Temple's inequality by Wick ordering in three dimensions

A particle in three dimensions has H = −∇² + V with V = 2x⁴ + y⁴/5 + 2y²z² − x²z + 4x² + y² + 4z² (ħ²/2m = 1). E₀ is its lowest energy. Enclose E₀ from the mean and variance of H in a Gaussian.

Bounds are rounded outwards (lower ones down, upper ones up), and energy variances are rounded up. Gaps and percentages come from the rounded numbers as printed.

The ground state is unchanged by every reversal of coordinates that keeps V; let E₁ be the next such level. With V₀ = 169x²/36 + 100y²/81 + 121z²/36,
  V − V₀ = 2(x² − z/4 − 37/144)² + (1/5)(y² − 95/162)² + 2y²z² + x²/3 + (37/72)(z − 1/4)² − 97811/419904
V₀'s first such excited state is the one that grows as z times its Gaussian, at 13/6 + 10/9 + 11/6 + 11/3 = 79/9, so E₁ ≥ 79/9 − 97811/419904 > 17/2 = ρ. If E₁ ≥ ρ, then (H − E₀)(H − ρ) ≥ 0, so a state of mean energy η < ρ and variance σ² gives Temple's bounds η − σ²/(ρ − η) ≤ E₀ ≤ η.

If a Gaussian φ² gives x the variance α, the Wick powers :x²: = x² − α, :x³: = x³ − 3αx and :x⁴: = x⁴ − 6αx² + 3α² are orthogonal, with ⟨(:xⁿ:)²⟩ = n!αⁿ. Mixed powers are their products. In them, the constant term of Hφ/φ is η and the rest gives σ².

Take φ = e^(−3x²/2 − y² − z²), with variances (1/6, 1/4, 1/4). Then
  Hφ/φ = 2x⁴ + y⁴/5 + 2y²z² − x²z − 5x² − 3y² + 7
    = 2:x⁴: + (1/5):y⁴: + 2:y²z²: − :x²z: − 3:x²: − (11/5):y²: + (1/2):z²: − (1/6):z: + 1379/240
  σ² = 2²(1/54) + (1/5)²(3/32) + 2²(1/64) + (1/72) + 3²(1/18) + (11/5)²(1/8) + (1/2)²(1/8) + (1/6)²(1/4) ≤ 1.3
with 47% of that from :y²:. So η = 1379/240 and E₀ ≥ 1379/240 − 1.3/(17/2 − 1379/240) > 5.273.

Take φ = e^(−5x²/4 − 3y²/4 − 9z²/8), with variances (1/5, 1/3, 2/9). Then
  Hφ/φ = 2x⁴ + y⁴/5 + 2y²z² − x²z − 9x²/4 − 5y²/4 − 17z²/16 + 25/4
    = 2:x⁴: + (1/5):y⁴: + 2:y²z²: − :x²z: + (3/20):x²: − (73/180):y²: − (19/48):z²: − (1/5):z: + 30251/5400
  σ² = 2²(24/625) + (1/5)²(8/27) + 2²(16/729) + (4/225) + (3/20)²(2/25) + (73/180)²(2/9) + (19/48)²(8/81) + (1/5)²(2/9) ≤ 0.334
with 46% of that from :x⁴:. So η = 30251/5400 and E₀ ≥ 30251/5400 − 0.334/(17/2 − 30251/5400) > 5.486.

So 5.486 ≤ E₀ ≤ 5.603, a gap of 2.1% of the zero-point energy. Numerically (uncertified) E₀ ≈ 5.5773. On the same scale the lower bounds 5.273 and 5.486 miss it by 5.5% and 1.6%, and the upper bounds 5.746 and 5.603 by 3.0% and 0.46%.